A waveguide of width 3 with two bulges

x | 0 | 3 | 4 | 5 | 11 | 13 | 14 | 16 | 18 | 21 | 23 | 27 | 29
ceiling | 3 | 3 | 4 | 4 | 4 | 4 | 5 | 2 | 2 | −3 | −2 | −5 | −2
floor | 0 | 1 | 2 | 1 | 0 | −1 | 0 | −2 | −3 | −5 | −5 | −6 | −5

Two hard walls run straight between these heights, and level beyond them. Bound the eigenvalues λₙ of −∇² below the continuum.

Bounds are rounded outwards (lower ones down, upper ones up), and all levels with the potential V are rounded down. Gaps and percentages come from the printed numbers.

The continuum's edge is π²/9 = 1.096623. A cross-section of width w costs at least V = π²/w², so the lowest level of −f″ + Vf is a lower bound. Trial states f(x) times the local transverse ground state instead see W = V + (π²(a² + ab + b²)/3 + (a − b)²/4)/w², where a and b are the floor's and ceiling's slopes. So every level of −f″ + Wf is an upper bound (Born–Huang).

x | w | a, b | Ww²
0 to 3 | 3 to 2 | 1/3, 0 | 28π²/27 + 1/36 = 10.26
3 to 4 | 2 | 1, 1 | 2π² = 19.74
4 to 5 | 2 to 3 | −1, 0 | 4π²/3 + 1/4 = 13.41
5 to 11 | 3 to 4 | −1/6, 0 | 109π²/108 + 1/144 = 9.968
11 to 13 | 4 to 5 | −1/2, 0 | 13π²/12 + 1/16 = 10.75
13 to 14 | 5 | 1, 1 | 2π² = 19.74
14 to 16 | 5 to 4 | −1, −3/2 | 31π²/12 + 1/16 = 25.56
16 to 18 | 4 to 5 | −1/2, 0 | 13π²/12 + 1/16 = 10.75
18 to 21 | 5 to 2 | −2/3, −5/3 | 22π²/9 + 1/4 = 24.38
21 to 23 | 2 to 3 | 0, 1/2 | 13π²/12 + 1/16 = 10.75
23 to 27 | 3 to 1 | −1/4, −3/4 | 61π²/48 + 1/16 = 12.61
27 to 29 | 1 to 3 | 1/2, 3/2 | 25π²/12 + 1/4 = 20.81

At the energy edge − κ², the solution that decays on the left starts with f′/f = κ. By Sturm, a level lies lower exactly if f has a node or ends with f′/f < −κ. In unit steps, integrate with each step's least V at κ = 0.78, and with its largest W at κ = 0.54. The integration carries unrounded values.

to x | w there | least V | f′/f | largest W | f′/f
1 | 8/3 | 1.097 | 0.780 | 1.443 | 0.739
2 | 7/3 | 1.388 | 0.921 | 1.885 | 0.996
3 | 2 | 1.813 | 1.126 | 2.566 | 1.301
4 | 2 | 2.467 | 1.388 | 4.935 | 2.017
5 | 3 | 1.097 | 0.878 | 3.352 | 1.611
6 | 19/6 | 0.984 | 0.743 | 1.108 | 0.765
7 | 10/3 | 0.888 | 0.662 | 0.994 | 0.548
8 | 7/2 | 0.806 | 0.594 | 0.897 | 0.416
9 | 11/3 | 0.734 | 0.530 | 0.814 | 0.300
10 | 23/6 | 0.672 | 0.469 | 0.741 | 0.180
11 | 4 | 0.617 | 0.408 | 0.678 | 0.040
12 | 9/2 | 0.487 | 0.289 | 0.672 | −0.095
13 | 5 | 0.395 | 0.149 | 0.531 | −0.443
14 | 5 | 0.395 | 0.045 | 0.790 | −0.828
15 | 9/2 | 0.395 | −0.049 | 1.262 | −1.541
16 | 4 | 0.487 | −0.052 | 1.597 | node
17 | 9/2 | 0.487 | −0.056 | 0.672 | –
18 | 5 | 0.395 | −0.162 | 0.531 | –
19 | 4 | 0.395 | −0.310 | 1.523 | –
20 | 3 | 0.617 | −0.266 | 2.708 | –
21 | 2 | 1.097 | 0.312 | 6.094 | –
22 | 5/2 | 1.579 | 0.914 | 2.689 | –
23 | 3 | 1.097 | 0.806 | 1.721 | –
24 | 5/2 | 1.097 | 0.785 | 2.017 | –
25 | 2 | 1.579 | 1.008 | 3.151 | –
26 | 3/2 | 2.467 | 1.379 | 5.602 | –
27 | 1 | 4.386 | 1.961 | 12.605 | –
28 | 2 | 2.467 | 1.435 | 20.812 | –
29 | 3 | 1.097 | 0.883 | 5.203 | –

The first ends above −0.78 with no node, so no level is below 0.4882. The second has a node, so λ₁ ≤ 0.8051. These and finer steps give these levels, where with V only the first is a bound:

step | levels with V | with W
1 | 0.4981, 0.6836, 0.9010 | 0.7987, 1.08946
1/4 | 0.5306, 0.7295, 0.9419 | 0.7610, 1.0210
1/32 | 0.5408, 0.7444, 0.9547 | 0.7508, 1.0010

Cutting off a lead 1.5 widths down with a Robin wall of coefficient κ leaves a tail that costs at least its threshold minus κ². So λₙ is at least the smaller of that and the cut region's n-th level, which finite elements bound by Lehmann–Goerisch. The same functions, with tails that decay at the rate κ, give upper bounds. Binding is the edge minus the upper bound.

n | κ | lower | upper | binding/edge | gap/binding
1 | 0.65 | 0.674008 | 0.674013 | 38.5% | 0.0012%
2 | 0.4188 | 0.921103 | 0.921116 | 16.0% | 0.0074%
3 | 0.2392 | 1.03936 | 1.03938 | 5.22% | 0.035%

Neumann cuts at x = 0 and 29 leave level 4 at or above 1.356, so exactly three levels lie below the edge. Of the binding energies of the first three, in steps of 1/32, V gives 132%, 201% and 248%, and W gives 82%, 54% and nothing.